Two-sided Dirac bounds for a quark with scalar confinement

In the continuum in three dimensions (ħ = c = 1, unit mass), the radial Dirac equations are G′ + κG/r = (1 + S + E − V)F and F′ − κF/r = (1 + S − E + V)G, with V = −0.3/r and S = 0.05√r. The less singular solution is taken at r = 0. Bound the lowest level above −1 for κ = −1, κ = −2 and κ = 1. Errors are relative to E.

Bounds are rounded outwards (lower ones down, upper ones up). Errors come from the printed numbers.

Eliminating F shows that Q = ∫[(G′ + κG/r)²/(1 + S + E − V) + (1 + S − E + V)G²] dr vanishes on an eigenfunction. Its denominator is positive for E > −1, as V ≤ S. Completing the square with any guess y(r) for −F/G gives Q ≥ ∫(1 + y²)(L − E)G² dr, where L = V + ((1 + S)(1 − y²) + y′ − 2κy/r)/(1 + y²). So E ≥ inf L. Since Q falls as E rises, any G with Q < 0 at a trial energy puts a level below it (Talman's minimax). Averages are taken in G². From a simple start, and with coefficients from convex optimization, each step adds the term that does best and can be rounded and proved in interval arithmetic, with near ties going to the shorter formula. A few of the others, picked by rank, are compared with it, using unrounded and uncertified optima. The tables give L at a few radii, the lower bound's error, and the time to round and prove it. Errors are measured from the middle of a validated node count's interval.

Take κ = −1.
1. With y = 0.2, L = V + (0.96(1 + S) + 0.4/r)/1.04 ≥ 1.029, tightest at r ≈ 2.4.
2. Adding 1/(10 + r) removes 98% of the error. That gain would be 98% as large with e^(−0.2r) and 49% with r/(0.25 + r²). With y = 0.34 − 1.8165/(10 + r), y′ + 2y/r = 0.68/r − 1.8165(20 + r)/(r(10 + r)²) and L ≥ 1.04138, tightest at r ≈ 1.4 and 4.8.
3. Adding r/√(1 + r²) removes 62% of the error. That gain would be 98% as large with e^(−2r) and 33% with r e^(−r). With y = 0.334 − 1.793/(10 + r) + 0.00396r/√(1 + r²), y′ + 2y/r = 0.668/r − 1.793(20 + r)/(r(10 + r)²) + 0.00396(3 + 2r²)/(1 + r²)^(3/2) and L ≥ 1.04155, tightest at r ≈ 1.4 and 4.0.
A node count gives 1.041655 < E < 1.041656.
step | L(0.5) | L(1.5) | L(2.9) | L(5) | L(8) | error | time
1 | 1.125 | 1.036 | 1.031 | 1.043 | 1.064 | 1.2% | 10 ms
2 | 1.04508 | 1.04139 | 1.04150 | 1.04139 | 1.04233 | 0.026% | 80 ms
3 | 1.04160 | 1.04155 | 1.04158 | 1.04161 | 1.04286 | 0.010% | 0.3 s
G = r e^(−0.46r) has ⟨V + S⟩ ≈ −0.0513792 and ⟨0.46²/(2.04216 + S − V)⟩ ≈ 0.0935305, whose sum is below 0.04216, so E ≤ 1.04216 (0.048%). G = r^1.04 e^(−0.472r) has ⟨V + S⟩ ≈ −0.0494159 and ⟨(0.04/r − 0.472)²/(2.04205 + S − V)⟩ ≈ 0.0914556, whose sum is below 0.04205, so E ≤ 1.04205 (0.038%). The Schrödinger equation gives about 1.0518, rest mass included, which these bounds exclude even without the node count.

Take κ = −2.
1. With y = 0.16, L = V + (0.9744(1 + S) + 0.64/r)/1.0256 ≥ 1.1203, tightest at r ≈ 5.7.
2. Adding e^(−0.1r) removes 98% of the error. That gain would be 99% as large with r/(20 + r). With y = 0.241 − 0.1559e^(−0.1r), y′ + 4y/r = 0.964/r + 0.01559(r − 40)e^(−0.1r)/r and L ≥ 1.12895, tightest at r ≈ 8.1.
3. Adding r e^(−0.5r) removes 39% of the error. That gain would be 85% as large with r/√(100 + r²). With y = 0.246 − 0.1682e^(−0.1r) + 0.006r e^(−0.5r), y′ + 4y/r = 0.984/r + 0.01682(r − 40)e^(−0.1r)/r + 0.003(10 − r)e^(−0.5r) and L ≥ 1.12903, tightest at r ≈ 4.0 and 9.3.
A node count gives 1.129157 < E < 1.129158.
step | L(2) | L(4) | L(6.3) | L(9.2) | L(10) | error | time
1 | 1.1793 | 1.1261 | 1.1207 | 1.1294 | 1.1327 | 0.78% | 20 ms
2 | 1.12999 | 1.12902 | 1.12903 | 1.12902 | 1.12915 | 0.018% | 0.1 s
3 | 1.13003 | 1.12903 | 1.12913 | 1.12903 | 1.12905 | 0.011% | 0.2 s
G = r² e^(−0.37r) has ⟨V + S⟩ ≈ 0.071265 and ⟨0.37²/(2.1305 + S − V)⟩ ≈ 0.059196, whose sum is below 0.1305, so E ≤ 1.1305 (0.12%). G = r² e^(−0.478√(r² + 25)) has ⟨V + S⟩ ≈ 0.0713764 and ⟨(0.478r/√(25 + r²))²/(2.12934 + S − V)⟩ ≈ 0.0579618, whose sum is below 0.12934, so E ≤ 1.12934 (0.016%).

Take κ = 1.
1. With y = −0.2, L = V + (0.96(1 + S) + 0.4/r)/1.04 ≥ 1.029, tightest at r ≈ 2.4.
2. Adding 1/(1 + r) removes 97% of the error. That gain would be 95% as large with r/(2 + r). With y = 0.245 − 2.074/(1 + r), y′ − 2y/r = −0.49/r + 2.074(2 + 3r)/(r(1 + r)²) and L ≥ 1.1253, tightest at r ≈ 2.7 and 7.6.
3. Adding r/√(25 + r²) removes 47% of the error. That gain would be 81% as large with r/(100 + r²). With y = 0.54 − 2.77/(1 + r) − 0.2587r/√(25 + r²), y′ − 2y/r = −1.08/r + 2.77(2 + 3r)/(r(1 + r)²) + 0.2587(25 + 2r²)/(25 + r²)^(3/2) and L ≥ 1.1266, tightest at r ≈ 1.8 and 6.8.
A node count gives 1.128075 < E < 1.128076.
step | L(2) | L(3.7) | L(6) | L(9) | L(10) | error | time
1 | 1.031 | 1.035 | 1.050 | 1.071 | 1.077 | 8.8% | 8 ms
2 | 1.1293 | 1.1263 | 1.1259 | 1.1258 | 1.1266 | 0.25% | 0.2 s
3 | 1.1269 | 1.1282 | 1.1268 | 1.1271 | 1.1276 | 0.13% | 0.2 s
G = r² e^(−0.38r) has ⟨V + S⟩ ≈ 0.0680860 and ⟨(3/r − 0.38)²/(2.12899 + S − V)⟩ ≈ 0.0608991, whose sum is below 0.12899, so E ≤ 1.12899 (0.081%). G = r² e^(−0.431√(r² + 9)) has ⟨V + S⟩ ≈ 0.0679083 and ⟨(3/r − 0.431r/√(9 + r²))²/(2.12842 + S − V)⟩ ≈ 0.0605065, whose sum is below 0.12842, so E ≤ 1.12842 (0.031%).

Without the node counts, the best bounds above put E(−2) − E(−1) between 0.08698 and 0.08779, and E(1) − E(−2) between −0.0028 and −0.0006, which fixes the sign of this spin–orbit splitting.